Three-index inequalities that P, Q and G leave violated

Example 1: Ti(CN)O⁻ (triplet), in the valence orbitals of 6-31G

Ti(CN)O⁻, linear at the metal. Its nuclei are fixed at these points, in Å:
Ti 0 0 −0.505
C 0 0 1.545
N 0 0 2.715
O 0 0 −2.145
We keep 20 electrons in 18 localized ROHF/6-31G valence orbitals of the triplet, freeze 24 core electrons and leave out everything beyond the span of the intrinsic atomic orbitals (built on a minimal ANO-RCC basis, with no 4p shell on Ti). Filled in Hartree–Fock: 1 = σ(Ti–C), 2 = σ(Ti–O), 3 = πx(Ti–O), 4 = πy(Ti–O), 5 = σ(C–N), 6 = πx(C–N), 7 = πy(C–N), 8 = sp(N), 9 = sp(O). Half filled: 10 = sd(Ti), 11 = dxy(Ti). Empty: 12 = dx²−y²(Ti), 13 = σ*(Ti–O), 14 = πx*(Ti–O), 15 = πy*(Ti–O), 16 = σ*(C–N), 17 = πx*(C–N), 18 = πy*(C–N).

H is the Hamiltonian in these orbitals, defined by its integrals rounded to doubles, and E₀ is its lowest triplet energy, in this finite basis and not the continuum. Energies are in millihartree, measured from the Hartree–Fock energy, rounded to −1015.48023 hartree. Hartree–Fock means the solution that our iterations reach, which need not be the lowest. Bounds are proved, rounding errors included, and other numbers are only computed. The bounds are rounded outwards, and the windows between them come from the printed numbers. A solve can stop short of its optimum, usually by under 0.1 millihartree, so two solves of the same program can differ slightly.

A lower bound L comes from a semidefinite program that writes H − L as a sum of squares, plus terms that vanish at this electron number and spin. The P, Q and G conditions supply the squares O†O in which O is a sum of terms a_p a_q (P), of terms a†_p a†_q (Q), or of terms a†_p a_q and a constant (G). The T2′ condition supplies (C + u)†(C + u) + (C + v)(C + v)†, whose three-body parts cancel. Here C is a sum of cubic terms a†_p a_q a_r, and u and v are sums of single annihilators. The T1 condition supplies C†C + CC† with C a sum of terms a_p a_q a_r. We take the state with S_z = S, and call cubic terms doublet or quartet as they change S_z by ½ or 3/2. The quartet part of T2′ has no u or v, so it is plain T2. The dual program minimizes the energy over one- and two-electron density matrices that give the vanishing terms a zero mean and no allowed square a negative one. No real state need have these relaxed density matrices. A square's mean is a quadratic form in its coefficients, so each condition says that this form's matrix has no negative eigenvalue. To write it, we normal-order the terms with respect to Hartree–Fock, and count distinct products of spin-orbital operators as orthonormal.

An upper bound comes from a trial state, for which we try two or more choices of orbitals and starting point, suggested by a rough solve with the whole T2′ doublet, and keep the most promising. Apart from the bound, we compute the state's second-order perturbation correction, from a random sample of its terms if there are too many to sum.

A selected-CI trial state of about 1 million determinants in localized orbitals gives E₀ ≤ −205.5, and second-order perturbation theory would lower its energy by 0.04. P, Q and G give E₀ ≥ −244.2, so the window between the bounds is 38.7 wide.

We show by hand that no state has the relaxed density matrices of P, Q and G. Any C that is cubic in creators and annihilators has {C†, C} = C†C + CC† ≥ 0, and this anticommutator is at most a two-electron operator. To find short C that violate it, we take the terms that weigh most in the lowest eigenvectors of the T1 and T2 matrices, up to 900 for each spin and symmetry, and run a beam search over sums of up to four of them. Here are a few, picked for both violation and variety, with their coefficients rounded to integers. Spin orbitals are written as an orbital's number and a spin, n is a†a, and means are in thousandths. Everything is real, so ⟨{B†, A}⟩ = ⟨{A†, B}⟩.

Inequality 1 is of type T1, on 10 = sd(Ti), 11 = dxy(Ti) and 12 = dx²−y²(Ti).
Let C = a12↑ a11↑ a10↓.
{C†, C} = 1 − n11↑ − n12↑ − n10↓ + n11↑ n12↑ + n10↓ n11↑ + n10↓ n12↑
operator | trial state | relaxed
n11↑ | 995.8 | 704.7
n12↑ | 0.9 | 298.7
n10↓ | 10.9 | 33.6
n11↑ n12↑ | 0.4 | 12.1
n10↓ n11↑ | 10.8 | 11.1
n10↓ n12↑ | 0.0 | 5.6
At the relaxed density matrices:
⟨{C†, C}⟩ = 1000 − 704.7 − 298.7 − 33.6 + 12.1 + 11.1 + 5.6 = −8.2
That is negative, where the trial state gives 3.6. Imposing T1 on this triple of orbitals, with every choice of spins, raises the lower bound by 0.06.

Inequality 2 is of type T1, on 11 = dxy(Ti), 12 = dx²−y²(Ti) and 15 = πy*(Ti–O).
Let C = a15↑ a12↑ a11↑.
{C†, C} = 1 − n11↑ − n12↑ − n15↑ + n11↑ n12↑ + n11↑ n15↑ + n12↑ n15↑
operator | trial state | relaxed
n11↑ | 995.8 | 704.7
n12↑ | 0.9 | 298.7
n15↑ | 30.0 | 42.6
n11↑ n12↑ | 0.4 | 12.1
n11↑ n15↑ | 28.2 | 12.6
n12↑ n15↑ | 0.3 | 13.7
At the relaxed density matrices:
⟨{C†, C}⟩ = 1000 − 704.7 − 298.7 − 42.6 + 12.1 + 12.6 + 13.7 = −7.6
That is negative, where the trial state gives 2.2. Imposing T1 on this triple of orbitals, with every choice of spins, raises the lower bound by 0.07.

Inequality 3 is of type T2, on 3 = πx(Ti–O), 11 = dxy(Ti) and 12 = dx²−y²(Ti).
Let C = a†3↓ a12↑ a11↑.
{C†, C} = n3↓ + n11↑ n12↑ − n3↓ n11↑ − n3↓ n12↑
operator | trial state | relaxed
n3↓ | 977.5 | 973.3
n11↑ n12↑ | 0.4 | 12.1
n3↓ n11↑ | 974.8 | 699.9
n3↓ n12↑ | 0.8 | 290.3
At the relaxed density matrices:
⟨{C†, C}⟩ = 973.3 + 12.1 − 699.9 − 290.3 = −4.8
That is negative, where the trial state gives 2.3. Imposing T2′ on this triple of orbitals, with every choice of spins and any u and v, raises the lower bound by 0.03.

Inequality 4 is of type T2, on 6 = πx(C–N), 17 = πx*(C–N) and 18 = πy*(C–N).
Let A = a†18↓ a17↓ a6↓ and B = a†18↑ a6↑ a17↓.
{A†, A} = n18↓ + n6↓ n17↓ − n6↓ n18↓ − n17↓ n18↓
{B†, B} = n18↑ − n6↑ n18↑ + n6↑ n17↓ − n17↓ n18↑
{A†, B} = −a†18↑ a†6↓ a18↓ a6↑
operator | trial state | relaxed
n18↓ | 34.9 | 41.3
n6↓ n17↓ | 5.3 | 4.3
n6↓ n18↓ | 29.3 | 34.0
n17↓ n18↓ | 4.6 | 13.6
a†18↑ a†6↓ a18↓ a6↑ | −3.1 | −6.8
n18↑ | 35.1 | 48.0
n6↑ n18↑ | 29.6 | 41.1
n6↑ n17↓ | 16.1 | 15.8
n17↓ n18↑ | 9.6 | 17.9
At the relaxed density matrices:
⟨{A†, A}⟩ = 41.3 + 4.3 − 34.0 − 13.6 = −2.0
⟨{B†, B}⟩ = 48.0 − 41.1 + 15.8 − 17.9 = 4.8
⟨{A†, B}⟩ = 6.8
Take C = A − B. Then ⟨{C†, C}⟩ = −2.0 + 4.8 − 2·6.8 = −10.8.
That is negative, where the trial state gives 12.1. Imposing T2′ on these triples of orbitals, with every choice of spins and any u and v, raises the lower bound by 0.17.

Inequality 5 is of type T1, on 3 = πx(Ti–O), 11 = dxy(Ti), 12 = dx²−y²(Ti), 14 = πx*(Ti–O) and 15 = πy*(Ti–O).
Let A = a14↑ a12↑ a11↑, B = a15↑ a14↑ a3↑ and D = a12↑ a11↑ a3↑.
{A†, A} = 1 − n11↑ − n12↑ − n14↑ + n11↑ n12↑ + n11↑ n14↑ + n12↑ n14↑
{B†, B} = 1 − n3↑ − n14↑ − n15↑ + n3↑ n14↑ + n3↑ n15↑ + n14↑ n15↑
{D†, D} = 1 − n3↑ − n11↑ − n12↑ + n3↑ n11↑ + n3↑ n12↑ + n11↑ n12↑
{A†, B} = −a†11↑ a†12↑ a15↑ a3↑
{A†, D} = −a†14↑ a3↑ + n11↑ a†14↑ a3↑ + n12↑ a†14↑ a3↑
{B†, D} = a†14↑ a†15↑ a12↑ a11↑
operator | trial state | relaxed
n11↑ | 995.8 | 704.7
n12↑ | 0.9 | 298.7
n14↑ | 30.0 | 42.6
n11↑ n12↑ | 0.4 | 12.1
n11↑ n14↑ | 28.2 | 12.6
n12↑ n14↑ | 0.3 | 13.8
a†11↑ a†12↑ a15↑ a3↑ | −0.1 | 3.3
a†14↑ a3↑ | 53.0 | 57.1
n11↑ a†14↑ a3↑ | 53.2 | 48.0
n12↑ a†14↑ a3↑ | 0.0 | 17.0
n3↑ | 972.0 | 965.8
n15↑ | 30.0 | 42.6
n3↑ n14↑ | 2.7 | 8.9
n3↑ n15↑ | 25.1 | 34.5
n14↑ n15↑ | 4.5 | 13.7
a†14↑ a†15↑ a12↑ a11↑ | 0.0 | 9.6
n3↑ n11↑ | 968.1 | 694.4
n3↑ n12↑ | 0.6 | 286.1
At the relaxed density matrices:
⟨{A†, A}⟩ = 1000 − 704.7 − 298.7 − 42.6 + 12.1 + 12.6 + 13.8 = −7.5
⟨{B†, B}⟩ = 1000 − 965.8 − 42.6 − 42.6 + 8.9 + 34.5 + 13.7 = 6.1
⟨{D†, D}⟩ = 1000 − 965.8 − 704.7 − 298.7 + 694.4 + 286.1 + 12.1 = 23.4
⟨{A†, B}⟩ = −3.3
⟨{A†, D}⟩ = −57.1 + 48.0 + 17.0 = 7.9
⟨{B†, D}⟩ = 9.6
Take C = 2A + B − D. Then ⟨{C†, C}⟩ = −4·7.5 + 6.1 + 23.4 − 4·3.3 − 4·7.9 − 2·9.6 = −64.5.
That is negative, where the trial state gives 9.1. Imposing T1 on these triples of orbitals, with every choice of spins, raises the lower bound by 0.19.

Inequality 6 is of type T2, on 7 = πy(C–N), 14 = πx*(Ti–O), 17 = πx*(C–N) and 18 = πy*(C–N).
Let A = a†17↓ a18↓ a7↓, B = a†17↑ a7↑ a18↓ and D = a†14↑ a7↑ a18↓.
{A†, A} = n17↓ − n7↓ n17↓ + n7↓ n18↓ − n17↓ n18↓
{B†, B} = n17↑ − n7↑ n17↑ + n7↑ n18↓ − n17↑ n18↓
{D†, D} = n14↑ − n7↑ n14↑ + n7↑ n18↓ − n14↑ n18↓
{A†, B} = −a†17↑ a†7↓ a17↓ a7↑
{A†, D} = −a†14↑ a†7↓ a17↓ a7↑
{B†, D} = a†14↑ a17↑ − n7↑ a†14↑ a17↑ − n18↓ a†14↑ a17↑
operator | trial state | relaxed
n17↓ | 34.9 | 41.3
n7↓ n17↓ | 29.3 | 34.0
n7↓ n18↓ | 5.3 | 4.3
n17↓ n18↓ | 4.6 | 13.6
a†17↑ a†7↓ a17↓ a7↑ | −3.1 | −6.8
a†14↑ a†7↓ a17↓ a7↑ | 0.3 | 1.1
n17↑ | 35.1 | 48.0
n7↑ n17↑ | 29.6 | 41.1
n7↑ n18↓ | 16.1 | 15.8
n17↑ n18↓ | 9.6 | 17.9
a†14↑ a17↑ | −5.2 | −13.3
n7↑ a†14↑ a17↑ | −4.6 | −12.0
n18↓ a†14↑ a17↑ | −1.0 | −5.0
n14↑ | 30.0 | 42.6
n7↑ n14↑ | 29.0 | 39.6
n14↑ n18↓ | 1.2 | 8.3
At the relaxed density matrices:
⟨{A†, A}⟩ = 41.3 − 34.0 + 4.3 − 13.6 = −2.0
⟨{B†, B}⟩ = 48.0 − 41.1 + 15.8 − 17.9 = 4.8
⟨{D†, D}⟩ = 42.6 − 39.6 + 15.8 − 8.3 = 10.5
⟨{A†, B}⟩ = 6.8
⟨{A†, D}⟩ = −1.1
⟨{B†, D}⟩ = −13.3 + 12.0 + 5.0 = 3.7
Take C = 3A − 2B + D. Then ⟨{C†, C}⟩ = −9·2.0 + 4·4.8 + 10.5 − 12·6.8 − 6·1.1 − 4·3.7 = −91.3.
That is negative, where the trial state gives 80.0. Imposing T2′ on these triples of orbitals, with every choice of spins and any u and v, raises the lower bound by 0.17.

Inequality 7 is of type T2, on 4 = πy(Ti–O), 11 = dxy(Ti), 12 = dx²−y²(Ti), 14 = πx*(Ti–O) and 15 = πy*(Ti–O).
Let A = a†4↓ a12↑ a11↑, B = a†15↓ a12↑ a11↑, D = a†15↓ a15↑ a14↑ and F = a†4↓ a14↑ a4↑.
{A†, A} = n4↓ + n11↑ n12↑ − n4↓ n11↑ − n4↓ n12↑
{B†, B} = n15↓ + n11↑ n12↑ − n11↑ n15↓ − n12↑ n15↓
{D†, D} = n15↓ + n14↑ n15↑ − n14↑ n15↓ − n15↑ n15↓
{F†, F} = n4↓ + n4↑ n14↑ − n4↑ n4↓ − n4↓ n14↑
{A†, B} = a†15↓ a4↓ − n11↑ a†15↓ a4↓ − n12↑ a†15↓ a4↓
{A†, D} = 0
{A†, F} = a†11↑ a†12↑ a14↑ a4↑
{B†, D} = a†11↑ a†12↑ a15↑ a14↑
{B†, F} = 0
{D†, F} = a†15↑ a†4↓ a15↓ a4↑
operator | trial state | relaxed
n4↓ | 977.5 | 973.3
n11↑ n12↑ | 0.4 | 12.1
n4↓ n11↑ | 974.8 | 699.9
n4↓ n12↑ | 0.8 | 290.3
a†15↓ a4↓ | 10.6 | 6.8
n11↑ a†15↓ a4↓ | 10.9 | 12.2
n12↑ a†15↓ a4↓ | −0.1 | −0.1
a†11↑ a†12↑ a14↑ a4↑ | 0.1 | −3.3
n15↓ | 21.5 | 26.5
n11↑ n15↓ | 21.3 | 4.9
n12↑ n15↓ | 0.1 | 8.9
a†11↑ a†12↑ a15↑ a14↑ | 0.0 | 9.6
n14↑ n15↑ | 4.5 | 13.7
n14↑ n15↓ | 5.0 | 8.8
n15↑ n15↓ | 6.9 | 10.6
a†15↑ a†4↓ a15↓ a4↑ | 16.2 | 17.9
n4↑ n14↑ | 25.1 | 34.5
n4↑ n4↓ | 956.3 | 948.3
n4↓ n14↑ | 24.8 | 33.3
At the relaxed density matrices:
⟨{A†, A}⟩ = 973.3 + 12.1 − 699.9 − 290.3 = −4.8
⟨{B†, B}⟩ = 26.5 + 12.1 − 4.9 − 8.9 = 24.8
⟨{D†, D}⟩ = 26.5 + 13.7 − 8.8 − 10.6 = 20.8
⟨{F†, F}⟩ = 973.3 + 34.5 − 948.3 − 33.3 = 26.2
⟨{A†, B}⟩ = 6.8 − 12.2 + 0.1 = −5.3
⟨{A†, F}⟩ = −3.3
⟨{B†, D}⟩ = 9.6
⟨{D†, F}⟩ = 17.9
Take C = 3A + B − D + F. Then ⟨{C†, C}⟩ = −9·4.8 + 24.8 + 20.8 + 26.2 − 6·5.3 − 6·3.3 − 2·9.6 − 2·17.9 = −78.0.
That is negative, where the trial state gives 23.8. Imposing T2′ on these triples of orbitals, with every choice of spins and any u and v, raises the lower bound by 0.08.

Now we try longer operators. For each condition below we find the lowest eigenvector of its whole matrix at the relaxed density matrices of P, Q and G. We rank its cubic terms by their squared coefficient times their diagonal element's height above that eigenvalue. We take the highest, with every choice of spins on the same orbitals, and impose the condition on those alone, with any u and v for T2′. The eigenvalues are those of that smaller matrix, in thousandths. A negative eigenvalue is a violation, and any above −0.05 is shown as 0.

T2 quartet:
cubic terms | lowest eigenvalue | fifth | E₀ ≥ | gain
20 | −6.0 | 0 | −244.1 | 0.1
60 | −8.8 | 0 | −243.9 | 0.3
200 | −12.2 | −4.8 | −243.5 | 0.7
600 | −13.5 | −8.0 | −242.7 | 1.5
5508 (all) | −13.6 | −13.0 | −232.3 | 11.9

T2′ doublet:
cubic terms | lowest eigenvalue | fifth | E₀ ≥ | gain
36 | −4.0 | 0 | −244.2 | 0.0
118 | −16.9 | 0 | −243.6 | 0.6
392 | −34.7 | −6.0 | −238.3 | 5.9
1158 | −43.3 | −12.7 | −233.0 | 11.2
3238 | −46.3 | −22.4 | −216.6 | 27.6
17172 (all) | −46.6 | −37.1 | −207.6 | 36.6

Example 2: triplet propionitrile, in the valence orbitals of 6-31G

The definitions and methods carry over from above, with every symbol now referring to this example.

Triplet propionitrile (C₃H₅N, SMILES CCC#N, with its heavy atoms numbered from the left). Its nuclei are fixed at these points, in Å:
C1 0.054 0.357 −1.54
C2 0.039 −0.618 −0.378
C3 −0.489 0.119 0.85
N 0.262 0.223 1.808
H5 −0.925 0.81 −1.677
H6 0.782 1.148 −1.369
H7 0.335 −0.169 −2.452
H8 1.03 −1.065 −0.232
H9 −0.682 −1.429 −0.521
We keep 22 electrons in 21 localized ROHF/6-31G valence orbitals of the triplet, freeze 8 core electrons and leave out everything beyond the span of the intrinsic atomic orbitals (built on a minimal ANO-RCC basis). Filled in Hartree–Fock: 1 = σ(C1–C2), 2 = σ(C1–H5), 3 = σ(C1–H6), 4 = σ(C1–H7), 5 = σ(C2–C3), 6 = σ(C2–H8), 7 = σ(C2–H9), 8 = σ(C3–N), 9 = π(C3–N), 10 = sp(N). Half filled: 11 = sp(C3), 12 = p(N). Empty: 13 = σ*(C1–C2), 14 = σ*(C1–H5), 15 = σ*(C1–H6), 16 = σ*(C1–H7), 17 = σ*(C2–C3), 18 = σ*(C2–H8), 19 = σ*(C2–H9), 20 = σ*(C3–N), 21 = π*(C3–N).

Energies are in millihartree, measured from the Hartree–Fock energy, rounded to −170.73765 hartree.

A selected-CI trial state of about 1 million determinants in localized orbitals gives E₀ ≤ −238.2, and second-order perturbation theory would lower its energy by 0.92. P, Q and G give E₀ ≥ −330.4, so the window between the bounds is 92.2 wide.

Inequality 1 is of type T2, on 9 = π(C3–N), 20 = σ*(C3–N) and 21 = π*(C3–N).
Let C = a†20↑ a21↓ a9↓.
{C†, C} = n20↑ − n9↓ n20↑ − n20↑ n21↓ + n9↓ n21↓
operator | trial state | relaxed
n20↑ | 11.7 | 15.1
n9↓ n20↑ | 8.0 | 9.7
n20↑ n21↓ | 3.7 | 10.9
n9↓ n21↓ | 4.1 | 2.0
At the relaxed density matrices:
⟨{C†, C}⟩ = 15.1 − 9.7 − 10.9 + 2.0 = −3.5
That is negative, where the trial state gives 4.1. Imposing T2′ on this triple of orbitals, with every choice of spins and any u and v, raises the lower bound by 0.06.

Inequality 2 is of type T1, on 3 = σ(C1–H6), 9 = π(C3–N) and 15 = σ*(C1–H6).
Let C = a15↓ a9↓ a3↓.
{C†, C} = 1 − n3↓ − n9↓ − n15↓ + n3↓ n9↓ + n3↓ n15↓ + n9↓ n15↓
operator | trial state | relaxed
n3↓ | 988.8 | 983.0
n9↓ | 925.3 | 868.0
n15↓ | 11.0 | 15.0
n3↓ n9↓ | 914.9 | 855.3
n3↓ n15↓ | 1.2 | 0.3
n9↓ n15↓ | 10.2 | 7.8
At the relaxed density matrices:
⟨{C†, C}⟩ = 1000 − 983.0 − 868.0 − 15.0 + 855.3 + 0.3 + 7.8 = −2.6
That is negative, where the trial state gives 1.2. Imposing T1 on this triple of orbitals, with every choice of spins, raises the lower bound by less than 0.01.

Inequality 3 is of type T1, on 9 = π(C3–N), 10 = sp(N) and 21 = π*(C3–N).
Let A = a21↓ a9↓ a9↑ and B = a21↓ a10↓ a10↑.
{A†, A} = 1 − n9↑ − n9↓ − n21↓ + n9↑ n9↓ + n9↑ n21↓ + n9↓ n21↓
{B†, B} = 1 − n10↑ − n10↓ − n21↓ + n10↑ n10↓ + n10↑ n21↓ + n10↓ n21↓
{A†, B} = a†9↑ a†9↓ a10↓ a10↑
operator | trial state | relaxed
n9↑ | 962.8 | 958.0
n9↓ | 925.3 | 868.0
n21↓ | 37.5 | 40.6
n9↑ n9↓ | 915.0 | 852.7
n9↑ n21↓ | 10.2 | 11.4
n9↓ n21↓ | 4.1 | 2.0
a†9↑ a†9↓ a10↓ a10↑ | 6.2 | 9.6
n10↑ | 996.7 | 990.3
n10↓ | 987.7 | 967.1
n10↑ n10↓ | 986.4 | 964.8
n10↑ n21↓ | 35.8 | 34.3
n10↓ n21↓ | 34.4 | 29.1
At the relaxed density matrices:
⟨{A†, A}⟩ = 1000 − 958.0 − 868.0 − 40.6 + 852.7 + 11.4 + 2.0 = −0.5
⟨{B†, B}⟩ = 1000 − 990.3 − 967.1 − 40.6 + 964.8 + 34.3 + 29.1 = 30.2
⟨{A†, B}⟩ = 9.6
Take C = 3A − B. Then ⟨{C†, C}⟩ = −9·0.5 + 30.2 − 6·9.6 = −31.9.
That is negative, where the trial state gives 30.8. Imposing T1 on these triples of orbitals, with every choice of spins, raises the lower bound by 0.05.

Inequality 4 is of type T1, on 5 = σ(C2–C3), 9 = π(C3–N), 10 = sp(N) and 21 = π*(C3–N).
Let A = a21↓ a10↓ a9↓ and B = a21↓ a9↓ a5↓.
{A†, A} = 1 − n9↓ − n10↓ − n21↓ + n9↓ n10↓ + n9↓ n21↓ + n10↓ n21↓
{B†, B} = 1 − n5↓ − n9↓ − n21↓ + n5↓ n9↓ + n5↓ n21↓ + n9↓ n21↓
{A†, B} = a†10↓ a5↓ − n9↓ a†10↓ a5↓ − n21↓ a†10↓ a5↓
operator | trial state | relaxed
n9↓ | 925.3 | 868.0
n10↓ | 987.7 | 967.1
n21↓ | 37.5 | 40.6
n9↓ n10↓ | 914.5 | 842.4
n9↓ n21↓ | 4.1 | 2.0
n10↓ n21↓ | 34.4 | 29.1
a†10↓ a5↓ | −1.4 | −4.0
n9↓ a†10↓ a5↓ | −1.5 | −3.7
n21↓ a†10↓ a5↓ | 0.8 | 3.8
n5↓ | 979.8 | 970.1
n5↓ n9↓ | 907.1 | 849.3
n5↓ n21↓ | 34.9 | 27.9
At the relaxed density matrices:
⟨{A†, A}⟩ = 1000 − 868.0 − 967.1 − 40.6 + 842.4 + 2.0 + 29.1 = −2.2
⟨{B†, B}⟩ = 1000 − 970.1 − 868.0 − 40.6 + 849.3 + 27.9 + 2.0 = 0.5
⟨{A†, B}⟩ = −4.0 + 3.7 − 3.8 = −4.1
Take C = A + B. Then ⟨{C†, C}⟩ = −2.2 + 0.5 − 2·4.1 = −9.9.
That is negative, where the trial state gives 4.6. Imposing T1 on these triples of orbitals, with every choice of spins, raises the lower bound by 0.06.

Inequality 5 is of type T1, on 1 = σ(C1–C2), 3 = σ(C1–H6), 7 = σ(C2–H9), 9 = π(C3–N) and 21 = π*(C3–N).
Let A = a21↓ a9↓ a1↓, B = a21↓ a9↓ a7↓ and D = a21↓ a9↓ a3↓.
{A†, A} = 1 − n1↓ − n9↓ − n21↓ + n1↓ n9↓ + n1↓ n21↓ + n9↓ n21↓
{B†, B} = 1 − n7↓ − n9↓ − n21↓ + n7↓ n9↓ + n7↓ n21↓ + n9↓ n21↓
{D†, D} = 1 − n3↓ − n9↓ − n21↓ + n3↓ n9↓ + n3↓ n21↓ + n9↓ n21↓
{A†, B} = −a†1↓ a7↓ + n9↓ a†1↓ a7↓ + n21↓ a†1↓ a7↓
{A†, D} = −a†1↓ a3↓ + n9↓ a†1↓ a3↓ + n21↓ a†1↓ a3↓
{B†, D} = −a†7↓ a3↓ + n9↓ a†7↓ a3↓ + n21↓ a†7↓ a3↓
operator | trial state | relaxed
n1↓ | 986.3 | 974.6
n9↓ | 925.3 | 868.0
n21↓ | 37.5 | 40.6
n1↓ n9↓ | 912.6 | 851.1
n1↓ n21↓ | 36.6 | 30.8
n9↓ n21↓ | 4.1 | 2.0
a†1↓ a7↓ | 0.3 | 0.6
n9↓ a†1↓ a7↓ | 0.3 | 3.8
n21↓ a†1↓ a7↓ | 0.2 | 2.1
a†1↓ a3↓ | 1.1 | 1.0
n9↓ a†1↓ a3↓ | 1.0 | 2.1
n21↓ a†1↓ a3↓ | 0.0 | 0.6
n7↓ | 986.5 | 976.6
n7↓ n9↓ | 912.8 | 852.3
n7↓ n21↓ | 36.7 | 31.8
a†7↓ a3↓ | −0.8 | −3.2
n9↓ a†7↓ a3↓ | −0.8 | −4.1
n21↓ a†7↓ a3↓ | −0.1 | −0.6
n3↓ | 988.8 | 983.0
n3↓ n9↓ | 914.9 | 855.3
n3↓ n21↓ | 37.1 | 35.9
At the relaxed density matrices:
⟨{A†, A}⟩ = 1000 − 974.6 − 868.0 − 40.6 + 851.1 + 30.8 + 2.0 = 0.7
⟨{B†, B}⟩ = 1000 − 976.6 − 868.0 − 40.6 + 852.3 + 31.8 + 2.0 = 0.9
⟨{D†, D}⟩ = 1000 − 983.0 − 868.0 − 40.6 + 855.3 + 35.9 + 2.0 = 1.6
⟨{A†, B}⟩ = −0.6 + 3.8 + 2.1 = 5.3
⟨{A†, D}⟩ = −1.0 + 2.1 + 0.6 = 1.7
⟨{B†, D}⟩ = 3.2 − 4.1 − 0.6 = −1.5
Take C = 2A − 2B − D. Then ⟨{C†, C}⟩ = 4·0.7 + 4·0.9 + 1.6 − 8·5.3 − 4·1.7 − 4·1.5 = −47.2.
That is negative, where the trial state gives 36.9. Imposing T1 on these triples of orbitals, with every choice of spins, raises the lower bound by less than 0.01.

Inequality 6 is of type T2, on 1 = σ(C1–C2), 2 = σ(C1–H5), 3 = σ(C1–H6), 4 = σ(C1–H7), 13 = σ*(C1–C2) and 15 = σ*(C1–H6).
Let A = a†13↑ a15↑ a3↑, B = a†13↑ a15↑ a2↑, D = a†13↑ a15↑ a4↑ and F = a†1↓ a3↓ a3↑.
{A†, A} = n13↑ − n3↑ n13↑ + n3↑ n15↑ − n13↑ n15↑
{B†, B} = n13↑ − n2↑ n13↑ + n2↑ n15↑ − n13↑ n15↑
{D†, D} = n13↑ − n4↑ n13↑ + n4↑ n15↑ − n13↑ n15↑
{F†, F} = n1↓ − n1↓ n3↑ + n3↑ n3↓ − n1↓ n3↓
{A†, B} = −n13↑ a†3↑ a2↑ + n15↑ a†3↑ a2↑
{A†, D} = −n13↑ a†3↑ a4↑ + n15↑ a†3↑ a4↑
{A†, F} = a†15↑ a†1↓ a3↓ a13↑
{B†, D} = −n13↑ a†2↑ a4↑ + n15↑ a†2↑ a4↑
{B†, F} = 0
{D†, F} = 0
operator | trial state | relaxed
n13↑ | 12.83 | 21.15
n3↑ n13↑ | 12.20 | 14.15
n3↑ n15↑ | 1.22 | 1.03
n13↑ n15↑ | 0.24 | 8.00
n13↑ a†3↑ a2↑ | −0.10 | −1.08
n15↑ a†3↑ a2↑ | 0.65 | 0.76
n13↑ a†3↑ a4↑ | −0.09 | −1.09
n15↑ a†3↑ a4↑ | 0.64 | 0.75
a†15↑ a†1↓ a3↓ a13↑ | −2.42 | −3.87
n2↑ n13↑ | 12.20 | 14.09
n2↑ n15↑ | 10.55 | 9.39
n13↑ a†2↑ a4↑ | −0.10 | −1.13
n15↑ a†2↑ a4↑ | −0.10 | −1.10
n4↑ n13↑ | 12.19 | 14.04
n4↑ n15↑ | 10.55 | 9.32
n1↓ | 986.33 | 974.63
n1↓ n3↑ | 976.06 | 966.30
n3↑ n3↓ | 986.30 | 981.70
n1↓ n3↓ | 975.42 | 965.42
At the relaxed density matrices:
⟨{A†, A}⟩ = 21.15 − 14.15 + 1.03 − 8.00 = 0.03
⟨{B†, B}⟩ = 21.15 − 14.09 + 9.39 − 8.00 = 8.45
⟨{D†, D}⟩ = 21.15 − 14.04 + 9.32 − 8.00 = 8.43
⟨{F†, F}⟩ = 974.63 − 966.30 + 981.70 − 965.42 = 24.61
⟨{A†, B}⟩ = 1.08 + 0.76 = 1.84
⟨{A†, D}⟩ = 1.09 + 0.75 = 1.84
⟨{A†, F}⟩ = −3.87
⟨{B†, D}⟩ = 1.13 − 1.10 = 0.03
Take C = 5A − B − D + F. Then ⟨{C†, C}⟩ = 25·0.03 + 8.45 + 8.43 + 24.61 − 10·1.84 − 10·1.84 − 10·3.87 + 2·0.03 = −33.20.
That is negative, where the trial state gives 44.29. Imposing T2′ on these triples of orbitals, with every choice of spins and any u and v, raises the lower bound by 0.03.

Now we try longer operators.

T1 doublet:
cubic terms | lowest eigenvalue | fifth | E₀ ≥ | gain
56 | −1.3 | 0 | −330.4 | 0.0
142 | −7.1 | −1.9 | −330.2 | 0.2
364 | −10.7 | −6.9 | −328.1 | 2.3
1132 | −13.3 | −9.5 | −324.4 | 6.0
3478 | −14.9 | −11.4 | −316.5 | 13.9
8820 (all) | −15.4 | −14.0 | −283.6 | 46.8

T2′ doublet:
cubic terms | lowest eigenvalue | fifth | E₀ ≥ | gain
40 | 0 | 0 | −330.4 | 0.0
122 | −8.3 | 0 | −329.9 | 0.5
460 | −24.0 | −7.0 | −325.7 | 4.7
1310 | −34.9 | −16.7 | −316.2 | 14.2
4146 | −44.6 | −25.3 | −294.3 | 36.1
11600 | −50.2 | −35.8 | −267.4 | 63.0
27342 (all) | −52.2 | −46.8 | −241.8 | 88.6